Electron capture from hydrogen (n = 3) into B⁴⁺ (n = 11)

An electron in ℝ³ has H = −½Δ − 5/r_A − 1/r_B in atomic units, with A and B fixed R apart. In ξ = (r_A+r_B)/R and η = (r_B−r_A)/R, the level 11nδ of BH⁵⁺ has axial angular momentum m = 2, no node in ξ and 8 nodes in η, and 12oδ has one more in η (the names are those of the united atom). How close do their energies E come for 60 ≤ R ≤ 90?

Bounds are rounded outwards (lower ones down, upper ones up). Percentages and the tables' bounds on the gap come from the printed numbers.

A's n = 11 parabolic state with n₁ = 0, n₂ = 8 has E ≈ −0.1033 − 1/R − 132/(5R²) − 638.9/R³, and B's n = 3 state with n₂ = 0 has E ≈ −1/18 − 5/R + 180/R³. To order 1/R these uncertified curves meet at 4/(52/1089) = 83.8, and with all their terms at 73.0. Their combinations have 8 + 0 = 8 or 9 nodes in η.

With E = −2p²/R², 2r_Ar_B(H−E) is the sum of X = −∂(ξ²−1)∂ + 4/(ξ²−1) + p²(ξ²−1) − 6Rξ on ξ > 1 and Y = −∂(1−η²)∂ + 4/(1−η²) + p²(1−η²) − 4Rη on |η| < 1. Both levels use X's lowest eigenvalue α, with Y's ninth or tenth β. Those never coincide, so 11nδ and 12oδ can't cross. As α + β grows with p and vanishes at a level, the level is above a trial energy exactly when α + β > 0 there. On Laguerre and Legendre series, X and Y are diagonal plus a sum of squares. Dropping the squares beyond a cut gives exact floors under α and β, and zeroing the coefficients beyond it gives ceilings.
At R = 72.3 and p = 18.07, 11nδ has α ≤ −363.68 and β ≤ 363.41, so α + β ≤ −0.27, and 12oδ has α ≥ −363.7 and β ≥ 363.9, so α + β ≥ 0.2. In Y, 326.5(1−η²) − 289.2η crests at η = −0.44 with the value 390.5, 27.1 above 11nδ's β ≈ 363.4, so the electron has to tunnel from B to A.

At 72.3, cuts at N Laguerre and L Legendre terms give:
N | L | 11nδ | 12oδ | apart by at least | time
2 | 19 | [−0.235, −0.124] | [−0.210, −0.114] | overlap | 20 ms
3 | 21 | [−0.177, −0.124] | [−0.147, −0.119] | overlap | 20 ms
3 | 24 | [−0.1292, −0.1249] | [−0.1253, −0.1237] | overlap | 20 ms
3 | 27 | [−0.12550, −0.12503] | [−0.12521, −0.12474] | overlap | 30 ms
4 | 30 | [−0.125078, −0.125071] | [−0.124785, −0.124778] | 0.000286 | 30 ms
5 | 33 | [−0.125072, −0.125071] | [−0.124780, −0.124778] | 0.000291 | 30 ms

From 60 to 90 the two trade places. The last column has each one's probability (uncertified) of being on B's side of the crest in Y's potential.
R | 11nδ | 12oδ | gap ≤ | on B
60 | [−0.1397, −0.1396] | [−0.1329, −0.1328] | 0.0069 | 0.94, 0.10
71 | [−0.12625, −0.12624] | [−0.12554, −0.12553] | 0.00072 | 0.92, 0.08
72 | [−0.12531, −0.12530] | [−0.12499, −0.12498] | 0.00033 | 0.65, 0.35
72.3 | [−0.1250718, −0.1250717] | [−0.1247790, −0.1247789] | 0.000293 | 0.42, 0.58
72.7 | [−0.12482, −0.12481] | [−0.12446, −0.12445] | 0.00037 | 0.16, 0.84
73.5 | [−0.12441, −0.12440] | [−0.12374, −0.12373] | 0.00068 | 0.03, 0.97
90 | [−0.1190, −0.1189] | [−0.1112, −0.1111] | 0.0079 | <0.01, >0.99

A table says nothing between its rows, but the product RE falls as R grows, by the virial theorem. So on a stretch [x, y] the gap is at least (y × 12oδ's floor at y − x × 11nδ's ceiling at x)/y. For instance,
on [84.4, 90], (84.4×0.1204 − 90×0.1112)/90 ≥ 0.00170;
on [80.7, 84.4], (80.7×0.1215 − 84.4×0.1149)/84.4 ≥ 0.00127;
on [78.2, 80.7], (78.2×0.1224 − 80.7×0.1176)/80.7 ≥ 0.00100;
on [72.324, 72.399], (72.324×0.125054 − 72.399×0.124705)/72.399 ≥ 0.000219;
on [72.251, 72.324], (72.251×0.125107 − 72.324×0.124762)/72.324 ≥ 0.000218;
on [72.176, 72.251], (72.176×0.125164 − 72.251×0.124815)/72.251 ≥ 0.000219;
on [60.4, 64.3], (60.4×0.139 − 64.3×0.1296)/64.3 ≥ 0.000969;
on [60, 60.4], (60×0.1396 − 60.4×0.1326)/60.4 ≥ 0.00607.
32 stretches prove a gap of at least 0.000200, 54 stretches (2.1 s) prove 0.000270, and 104 stretches (3.6 s) prove 0.000288. So the least gap is in [0.000288, 0.000293], which fixes it to 1.7%; its top end is 0.53% of hydrogen's n = 3 binding energy.

The slopes of the two series differ by 4/R² − 52.8/R³ − 2457/R⁴ = 0.000536 at R = 72.3. With that, Landau–Zener theory (no bound) gives even odds of capture in one passage at the radial speed π(0.000293)²/(2 ln 2 × 0.000536) = 0.00036.